Casimir bounds for a Heisenberg magnet on a graph of eight sites and eleven bonds

Site i has spin sᵢ and spin vector Sᵢ (ħ = 1). Enclose the lowest eigenvalue E₀ of
  (a) H = 2S₁·S₂ + S₂·S₃ + S₂·S₄ + 3S₃·S₄ + 2S₃·S₅ + 3S₄·S₅ + 2S₄·S₆ + 3S₅·S₆ + S₅·S₇ + S₆·S₇ + 2S₇·S₈, with all spins 1
  (b) H = S₁·S₂ + S₂·S₃ + S₂·S₄ + S₃·S₄ + S₃·S₅ + S₄·S₅ + S₄·S₆ + S₅·S₆ + S₅·S₇ + S₆·S₇ + S₇·S₈, with spin 3/2 on sites 1, 2, 4, 5, 7 and 8; 1/2 on sites 3 and 6
  (c) H = S₁·S₂ + S₂·S₃ + 2S₂·S₄ + 2S₃·S₄ + S₃·S₅ + 2S₄·S₅ + S₄·S₆ + 2S₅·S₆ + 2S₅·S₇ + S₆·S₇ + S₇·S₈, with spin 5/2 on sites 1, 3, 4, 5, 6 and 8; 1/2 on sites 2 and 7

Bounds are rounded outwards (lower ones down, upper ones up). Percentages come from the rounded numbers as printed.

(a) Giving each term its own lowest eigenvalue, E₀ ≥ −42. Larger blocks can do better, and the addition of angular momenta solves some of them.

If the spins of two groups of sites add up to p ≥ q, the scalar product of their spin vectors is at least −q(p + 1). Allowing stars (a site with some of its neighbours), write H as the sum of the left sides in
  2S₁·S₂ ≥ −2·1·2 = −4
  S₅·S₆ ≥ −1·2 = −2
  2S₇·S₈ ≥ −4
  S₃·(S₂ + S₄ + S₅) ≥ −1·4 = −4
  S₄·(S₃ + S₅ + S₆) ≥ −4
  S₄·(S₂ + S₃ + S₅ + S₆) ≥ −1·5 = −5
  S₅·(S₃ + S₄ + S₆ + S₇) ≥ −5
  S₆·(S₅ + S₇) ≥ −1·3 = −3
The shared terms add up: 1 + 1 + 1 = 3 for S₅·S₆, S₃·S₄, S₄·S₅; 1 + 1 = 2 for S₃·S₅, S₄·S₆. So E₀ ≥ −31.

Over all pairs of a group with total spin S, Σ Sᵢ·Sⱼ = [S(S+1) − Σ sᵢ(sᵢ+1)]/2. Allowing fully connected groups, write H as the sum of the left sides in
  2S₁·S₂ ≥ −4
  2S₇·S₈ ≥ −4
  S₆·(S₄ + S₅) ≥ −3
  S₂·S₃ + S₂·S₄ + S₃·S₄ ≥ (0 − 3·2)/2 = −3
  2[S₃·S₄ + S₃·S₅ + S₄·S₅] ≥ 2(0 − 3·2)/2 = −6
  S₄·S₅ + S₄·S₆ + S₅·S₆ ≥ −3
  S₅·S₆ + S₅·S₇ + S₆·S₇ ≥ −3
Here 1 + 1 = 2 for S₄·S₆; 1 + 1 + 1 = 3 for S₅·S₆; 1 + 2 = 3 for S₃·S₄; 2 + 1 = 3 for S₄·S₅. So E₀ ≥ −26. Allowing bipartite blocks (two groups with every bond between them) gains nothing.

For an upper bound, take the state with
  the singlets S₁·S₂ = S₃·S₄ = S₅·S₆ = S₇·S₈ = −2
A bond between separate factors of the state gives ⟨Sᵢᶻ⟩⟨Sⱼᶻ⟩. This gives ⟨H⟩ = 2·(−2) + 3·(−2) + 3·(−2) + 2·(−2) = −20.

Hence −26 ≤ E₀ ≤ −20, a gap of 30% of the trial energy's depth below the spectrum's mean (at 0). Numerically (uncertified) E₀ ≈ −20.5619, so the lower bound has 91% of the slack.

(b) Term by term, E₀ ≥ −105/4.

Allowing stars, write H as the sum of the left sides in
  (1/2)S₁·S₂ ≥ −(1/2)·(3/2)·(5/2) = −15/8
  (1/2)S₇·S₈ ≥ −15/8
  (1/2)S₂·(S₁ + S₃ + S₄) ≥ −(1/2)·(3/2)·(9/2) = −27/8
  (1/2)S₃·(S₂ + S₄ + S₅) ≥ −(1/2)·(1/2)·(11/2) = −11/8
  (1/2)S₄·(S₂ + S₃ + S₅ + S₆) ≥ −(1/2)·(3/2)·5 = −15/4
  (1/2)S₅·(S₃ + S₄ + S₆ + S₇) ≥ −15/4
  (1/2)S₆·(S₄ + S₅ + S₇) ≥ −11/8
  (1/2)S₇·(S₅ + S₆ + S₈) ≥ −27/8
Here 1/2 + 1/2 = 1 for S₁·S₂, S₇·S₈, S₂·S₃, S₂·S₄, S₃·S₄, S₃·S₅, S₄·S₅, S₄·S₆, S₅·S₆, S₅·S₇, S₆·S₇. So E₀ ≥ −83/4 = −20.75.

Allowing fully connected groups, write H as the sum of the left sides in
  S₂·(S₁ + S₃ + S₄) ≥ −(3/2)·(9/2) = −27/4
  S₆·(S₄ + S₅) ≥ −(1/2)·4 = −2
  S₇·(S₅ + S₆ + S₈) ≥ −27/4
  S₃·S₄ + S₃·S₅ + S₄·S₅ ≥ (3/4 − 3/4 − 2·(15/4))/2 = −15/4
So E₀ ≥ −77/4 = −19.25. Allowing bipartite blocks gains nothing.

For an upper bound, take the state with
  S₁ + S₄ (spin 3) and S₂ + S₆ (spin 2) coupled to spin 1 up, with scalar product −8 and ⟨S₁ᶻ⟩ = ⟨S₄ᶻ⟩ = 1, ⟨S₂ᶻ⟩ = −3/4, ⟨S₆ᶻ⟩ = −1/4
  S₅ + S₈ (spin 3) and S₃ + S₇ (spin 2) coupled to spin 1 down, with scalar product −8 and ⟨S₃ᶻ⟩ = 1/4, ⟨S₅ᶻ⟩ = ⟨S₈ᶻ⟩ = −1, ⟨S₇ᶻ⟩ = 3/4
In a group of sites at its largest spin p, Sᵢ acts as sᵢ/p times the group's spin, and an inner bond gives sᵢsⱼ. The moments follow from a rule: if spins p and q are coupled to total spin S with Sᶻ = S, the first has the mean z component [S(S+1) + p(p+1) − q(q+1)]/(2S + 2). This gives ⟨H⟩ = −3 + (−3/4)·(1/4) − 3 + 1/4 − 1 − 1 − 1 + (−1)·(−1/4) − 3 + (−1/4)·(3/4) − 3 = −119/8 = −14.875.

Hence −19.25 ≤ E₀ ≤ −14.875, a gap of 29% of the trial energy's depth below the spectrum's mean (at 0). Numerically E₀ ≈ −16.6063, so the lower bound has 60% of the slack.

(c) Term by term, E₀ ≥ −84.

Allowing stars, write H as the sum of the left sides in
  S₃·S₄ ≥ −(5/2)·(7/2) = −35/4
  S₅·S₆ ≥ −35/4
  S₂·(S₁ + S₃ + S₄) ≥ −(1/2)·(17/2) = −17/4
  S₄·(S₂ + S₃ + S₅ + S₆) ≥ −(5/2)·9 = −45/2
  S₅·(S₃ + S₄ + S₆ + S₇) ≥ −45/2
  S₇·(S₅ + S₆ + S₈) ≥ −17/4
Here 1 + 1 = 2 for S₃·S₄, S₅·S₆, S₂·S₄, S₄·S₅, S₅·S₇. So E₀ ≥ −71.

Allowing fully connected groups, write H as the sum of the left sides in
  S₂·(S₁ + S₄) ≥ −(1/2)·6 = −3
  S₇·(S₅ + S₈) ≥ −3
  S₂·S₃ + S₂·S₄ + S₃·S₄ ≥ (3/4 − 3/4 − 2·(35/4))/2 = −35/4
  S₃·S₄ + S₃·S₅ + S₄·S₅ ≥ (3/4 − 3·(35/4))/2 = −51/4
  S₄·S₅ + S₄·S₆ + S₅·S₆ ≥ −51/4
  S₅·S₆ + S₅·S₇ + S₆·S₇ ≥ (3/4 − 2·(35/4) − 3/4)/2 = −35/4
Here 1 + 1 = 2 for S₂·S₄, S₅·S₇, S₃·S₄, S₄·S₅, S₅·S₆. So E₀ ≥ −49. Allowing bipartite blocks gains nothing.

For an upper bound, take the state with
  S₁ and S₂ coupled to spin 2 up, with scalar product −7/4 and ⟨S₁ᶻ⟩ = 7/3, ⟨S₂ᶻ⟩ = −1/3
  S₅ and S₆ + S₇ (spin 3) coupled to spin 1/2 down, with scalar product −10 and ⟨S₅ᶻ⟩ = 5/6, ⟨S₆ᶻ⟩ = −10/9, ⟨S₇ᶻ⟩ = −2/9
  the singlet S₃·S₄ = −35/4
  S₈ᶻ = 5/2
This gives ⟨H⟩ = −7/4 + 2·(−35/4) + 2·(−25/3) + 2·(−5/3) + 5/4 + (−2/9)·(5/2) = −347/9 ≤ −38.5555.

Hence −49 ≤ E₀ ≤ −38.5555, a gap of 27% of the trial energy's depth below the spectrum's mean (at 0).